Consistent marginals for the spin-1 XXZ J₁–J₂ chain

Each site n ∈ ℤ has a spin Sₙ of length 1 (ħ = 1), and

H = Σₙ [SˣₙSˣₙ₊₁ + SʸₙSʸₙ₊₁ + 2 (SᶻₙSᶻₙ₊₁ + SᶻₙSᶻₙ₊₂) + SˣₙSˣₙ₊₂ + SʸₙSʸₙ₊₂].

Bound the ground-state energy per site, e, by requiring a cluster's density matrix to look translation invariant.

Gaps and percentages come from the printed, rounded numbers, unless stated otherwise.

On S₁…S₅, sharing each term equally among its copies gives

K = (1/4) (Sˣ₁Sˣ₂ + Sʸ₁Sʸ₂ + Sˣ₂Sˣ₃ + Sʸ₂Sʸ₃ + Sˣ₃Sˣ₄ + Sʸ₃Sʸ₄ + Sˣ₄Sˣ₅ + Sʸ₄Sʸ₅) + (1/2) (Sᶻ₁Sᶻ₂ + Sᶻ₂Sᶻ₃ + Sᶻ₃Sᶻ₄ + Sᶻ₄Sᶻ₅) + (1/3) (Sˣ₁Sˣ₃ + Sʸ₁Sʸ₃ + Sˣ₂Sˣ₄ + Sʸ₂Sʸ₄ + Sˣ₃Sˣ₅ + Sʸ₃Sʸ₅) + (2/3) (Sᶻ₁Sᶻ₃ + Sᶻ₂Sᶻ₄ + Sᶻ₃Sᶻ₅),

whose translates add up to H. The lowest sectors of K begin at −2.540 for total Sᶻ = 0 (51 states), −2.520 for ±1 (45) and −1.907 for ±2 (30). So e ≥ −2.540 (bounds are verified and rounded outwards). Averaged over translations, the true state has the same reduced density matrix (marginal) on S₁…S₄ and S₂…S₅, and minimizing ⟨K⟩ under that condition raises the bound to −2.302. To see what matters, each row below requires one more operator to have the same mean on all its copies in the cluster. Each was picked for its gain and simplicity, from up to 13 tried at that step.

operator | copies' means in the previous optimal density matrix | e ≥ | part of the full gain so far | lost if only this row is dropped (from unrounded values)
SˣₙSˣₙ₊₁ + SʸₙSʸₙ₊₁ | −0.60, 0.04, 0.04, −0.60 | −2.497 | 18% | 11%
(Sₙ·Sₙ₊₂)² | 2.07, 3.04, 2.07 | −2.439 | 42% | 19%
SᶻₙSᶻₙ₊₁ | −0.57, −0.002, −0.002, −0.57 | −2.385 | 65% | 29%
(Sᶻₙ)²(Sᶻₙ₊₁)² | 0.751, 0.706, 0.706, 0.751 | −2.372 | 71% | 6%
{Sₙ·Sₙ₊₁, Sₙ₊₁·Sₙ₊₂} (anticommutator) | −1.71, −1.89, −1.71 | −2.367 | 73% | 2%

The multipliers of these conditions add terms that cancel between translates. Rounded, they give the certificate

K′ = 0.16 (Sˣ₁Sˣ₂ + Sʸ₁Sʸ₂) + 0.34 (Sˣ₂Sˣ₃ + Sʸ₂Sʸ₃) + 0.34 (Sˣ₃Sˣ₄ + Sʸ₃Sʸ₄) + 0.16 (Sˣ₄Sˣ₅ + Sʸ₄Sʸ₅) + 0.33 Sᶻ₁Sᶻ₂ + 0.67 Sᶻ₂Sᶻ₃ + 0.67 Sᶻ₃Sᶻ₄ + 0.33 Sᶻ₄Sᶻ₅ + 0.33 (Sˣ₁Sˣ₃ + Sʸ₁Sʸ₃) + 0.34 (Sˣ₂Sˣ₄ + Sʸ₂Sʸ₄) + 0.33 (Sˣ₃Sˣ₅ + Sʸ₃Sʸ₅) + 0.67 Sᶻ₁Sᶻ₃ + 0.66 Sᶻ₂Sᶻ₄ + 0.67 Sᶻ₃Sᶻ₅ − 0.03 (S₁·S₃)² + 0.06 (S₂·S₄)² − 0.03 (S₃·S₅)² + 0.26 (Sᶻ₁)²(Sᶻ₂)² − 0.26 (Sᶻ₂)²(Sᶻ₃)² − 0.26 (Sᶻ₃)²(Sᶻ₄)² + 0.26 (Sᶻ₄)²(Sᶻ₅)² + 0.03 {S₁·S₂, S₂·S₃} − 0.06 {S₂·S₃, S₃·S₄} + 0.03 {S₃·S₄, S₄·S₅}.

The lowest sectors of K′ begin at −2.352 for total Sᶻ = 0, −2.3754 for ±1 and −2.341 for ±2. So e ≥ −2.376. The last row's −2.367 uses the multipliers before rounding, and the full −2.302 uses all the conditions, in separate certificates.

Matrix-product states of bond dimension χ give e ≤ −2.143 (χ = 2), −2.220 (χ = 4), −2.224 (χ = 8) and −2.225 (χ = 16 to 32). The best product state found has −2.000, so the correlation energy is about 0.225. The table's three lower bounds impose no condition, equal means for the terms of H, and equal marginals. The gap from the third to −2.225 is given relative to the correlation energy.

cluster | states | no condition | terms of H | marginals | gap | time
S₁S₂S₃ | 27 | −2.745 | −2.745 | −2.738 | 228% | 0.07 s
S₁…S₄ | 81 | −3.133 | −2.737 | −2.733 | 226% | 0.1 s
S₁…S₅ | 243 | −2.540 | −2.357 | −2.302 | 34% | 0.5 s

Hence −2.302 ≤ e ≤ −2.225. The lower bound comes from the marginals on S₁…S₅, by a separate certificate that is not printed. On S₁…S₅, operators outside H close 42% of the gap left at −2.357.

uncertified mean | optimum on 5 spins | trial state
SˣₙSˣₙ₊₁ + SʸₙSʸₙ₊₁ | −0.135 | −0.106
SᶻₙSᶻₙ₊₁ | −0.089 | −0.012
SˣₙSˣₙ₊₂ + SʸₙSʸₙ₊₂ | −0.635 | −0.344
SᶻₙSᶻₙ₊₂ | −0.677 | −0.876
(Sₙ·Sₙ₊₂)² | 2.315 | 2.244
(Sᶻₙ)²(Sᶻₙ₊₁)² | 0.647 | 0.867
{Sₙ·Sₙ₊₁, Sₙ₊₁·Sₙ₊₂} | −1.598 | −2.269

The optimum has entropy 3.15 bits on S₁…S₅ but 3.39 on S₁…S₄, a drop that no translation-invariant state can have.

With coefficient g on O = SᶻₙSᶻₙ₊₁ + SᶻₙSᶻₙ₊₂, equal marginals within S₁…S₅ and freshly optimized trial states with χ ≤ 16 give:

g | e ≥ | e ≤ | product state | gap | ⟨O⟩ at the optimum | in the trial state
0.5 | −1.412 | −1.307 | −1.125 | 58% | −0.353 | −0.311
1 | −1.642 | −1.492 | −1.125 | 41% | −0.547 | −0.537
2 | −2.302 | −2.225 | −2.000 | 34% | −0.766 | −0.888
3 | −3.176 | −3.152 | −3.000 | 16% | −0.934 | −0.952
4 | −4.129 | −4.115 | −4.000 | 12% | −0.966 | −0.973